Beyond T2 with three-electron density matrices: silole (C₄H₆Si) with C1–H1 at 1.6 Å, (6e, 6o)

The model geometry is C2v, with these bond lengths in Å: C1–C2, C3–C4 1.34; C1–C4 1.46; Si–C2, Si–C3 1.89; C1–H1, C4–H6 1.08; C2–H2, C3–H5 1.08; Si–H3, Si–H4 1.46. Angles: C3–Si–C2 89°, H3–Si–C2 113°, H2–C2–Si 128°, H1–C1–C2 124°. Dihedrals: C3–Si–C2–C1 0°, H3–Si–C2–C1 about 115°, H2–C2–Si–C3 180°, H1–C1–C2–Si 180°. From there C1–H1 is set to 1.6 Å, the pieces moving rigidly. H is the Coulomb Hamiltonian of 6 electrons in the 6 natural orbitals of a ¹A′ CASSCF/6-31G solution, with 19 inner orbitals (17 a′, 2 a″) kept full. This finite model is defined by its integrals in double precision, and its lower bounds say nothing about the continuum.

Orbitals (Cs labels; main atomic weights):
1 (a″): π(C–C); C4 2p 33%, C1 2p 29%, C3 2p 20%
2 (a′): σ(C1–H1); H1 1s 49%, C1 2p 38%
3 (a″): π(C1–C2, C3–C4); C2 2p 34%, C3 2p 30%, C1 2p 19%
4 (a″): π*(C1–C2, C3–C4); C2 2p 32%, C3 2p 28%, C1 2p 21%
5 (a′): σ*(C1–H1); H1 1s 50%, C1 2p 33%
6 (a″): π*(C–C); C4 2p 34%, C1 2p 31%, C3 2p 19%

The determinant Φ with occupations |222000⟩ lies at −443.6464 hartree. E is H's lowest singlet eigenvalue, in millihartree (mEh) from there, and −E will be called the correlation energy. How much of the gap that the two-electron conditions leave do the four three-electron conditions close, and which of them matter?

Energy bounds are rounded outwards (lower ones down, upper ones up). The gaps and percentages that follow come from the printed numbers.

⟨H⟩ is linear in the one- and two-electron density matrices (the moments), so its minimum under conditions that every state obeys is a lower bound, here certified in interval arithmetic. The minimizing moments are called the optimum. With annihilators a, occupations n = a†a and their total N, ⟨B†B⟩ ≥ 0 for any linear combination B of monomials aa (D), a†a† (Q) or a†a (G). For aaa (T1) or a†aa (T2), the three-electron terms cancel in ⟨B†B + BB†⟩ ≥ 0. The moments are spin-invariant, and obey the sum rules ⟨X(N − 6)⟩ = ⟨XS_z⟩ = 0 for X = 1 or a†a.

Full CI (95 ¹A′ functions) gives a state Ψ with the leading weights |222000⟩ 0.863, |121101⟩ 0.038, |202020⟩ 0.035, |220200⟩ 0.033, |022200⟩ 0.0076, |220002⟩ 0.0058. Ψ proves E ≤ −99.9391 and is numerically exact, so a lower bound's gap to that is its own slack. With two-electron moments alone:
conditions | E ≥ | gap | gap over −E | seconds
DQG | −105.10 | 5.1609 | 5.2% | 0.07
DQG+T1 | −100.955 | 1.0159 | 1.0% | 0.1
DQG+T1+T2 | −100.0844 | 0.1453 | 0.15% | 0.5

T1 and T2 each ask only that a sum of two squares be positive. With three-electron moments as further unknowns, each square can be held positive alone: ⟨B†B⟩ ≥ 0 for B of type aaa (D3) and a†a†a† (Q3), which add up to T1, and a†aa (E3) and a†a†a (F3), which add up to T2. The sum rules, now also with X = a†a†aa, tie the 20 electron triples to the 15 pairs. The unknowns grow from 204 to 1,579, and the new conditions are matrices of these sizes, by spatial symmetry.
operators | a′ | a″
D3, Q3, spin 1/2 | 34 | 36
D3, Q3, spin 3/2 | 12 | 8
E3, F3, spin 1/2 | 104 | 112
E3, F3, spin 3/2 | 46 | 44

Each line below adds some of them to DQG+T1+T2. An eigenvalue is the least value of a condition's mean square over B with coefficients of norm 1, and the last column has those below −10⁻⁵ of the conditions left out, at the optimum found. That optimum is uncertified. Its three-electron moments do not enter ⟨H⟩ and need not be unique, so one violated inequality can sometimes be mended at no cost, even where the whole condition cannot.
added | E ≥ | gap over −E | share of the DQG+T1+T2 gap closed | seconds | eigenvalues
D3 and Q3 | −100.0817 | 0.14% | 1.9% | 3.8 | E3 −0.0021, F3 −0.0024
E3 | −99.9495 | 0.010% | 93% | 4.5 | Q3 −0.00025, F3 −0.00035
F3 | −99.9500 | 0.011% | 92% | 4.8 | D3 −0.00024, Q3 −0.00001, E3 −0.00033
E3 and F3 | −99.9422 | 0.0031% | 98% | 5.4 | –
all four | −99.9420 | 0.0029% | 98% | 5.6 | –

With D3 and Q3, the optimum violates F3, for example on orbitals 2 [σ(C1–H1)], 3 [π(C1–C2, C3–C4)] and 5 [σ*(C1–H1)]. Take B₁ = a†₃↑a†₅↑a₂↓ and B₂ = a†₂↑a†₃↑a₅↓.
rounded mean of | Ψ | optimum
B₁†B₁ = n₂↓(1−n₃↑)(1−n₅↑) = n₂↓ − n₂↓n₃↑ − n₂↓n₅↑ + n₂↓n₃↑n₅↑ | 0.05962 | 0.06001
B₂†B₂ = (1−n₂↑)(1−n₃↑)n₅↓ | 0.00255 | 0.00211
B₁†B₂ = (1−n₃↑)a†₂↑a†₂↓a₅↓a₅↑ | −0.01223 | −0.01192
In the last column the cross term's size exceeds the Cauchy–Schwarz limit √(0.06001×0.00211) = 0.01125. For B = B₁ + 5B₂, ⟨B†B⟩ = 0.06001 + 25×0.00211 − 10×0.01192 = −0.00644, against 0.00107 in Ψ. T2 lets this pass, because the optimum's ⟨BB†⟩ is about 21, which makes up for it. Imposing this 2×2 block alone gives E ≥ −100.0815, closing 0.1% of the gap of that rung.

The optima can be compared with Ψ. In this selection, n with no arrow counts both spins, and S is an orbital's spin.
rounded mean of | Ψ | all four | DQG+T1+T2 | DQG
n₁ | 1.925 | 1.925 | 1.925 | 1.923
n₂ | 1.917 | 1.917 | 1.916 | 1.912
n₃ | 1.872 | 1.872 | 1.872 | 1.863
n₄ | 0.131 | 0.131 | 0.132 | 0.138
n₅ | 0.083 | 0.083 | 0.084 | 0.088
n₆ | 0.072 | 0.072 | 0.072 | 0.077
a†₅↑a†₅↓a₂↓a₂↑ | −0.192 | −0.192 | −0.192 | −0.198
a†₄↑a†₄↓a₃↓a₃↑ | −0.178 | −0.178 | −0.178 | −0.193
a†₄↑a†₄↓a₁↓a₁↑ | −0.088 | −0.088 | −0.088 | −0.092
S₄·S₆ | −0.028 | −0.028 | −0.028 | −0.019
S₁·S₃ | −0.028 | −0.028 | −0.028 | −0.020

So −99.9420 ≤ E ≤ −99.9391. The three-electron conditions divide the gap by about 0.1453/0.0029 = 50, for 11 times the run time.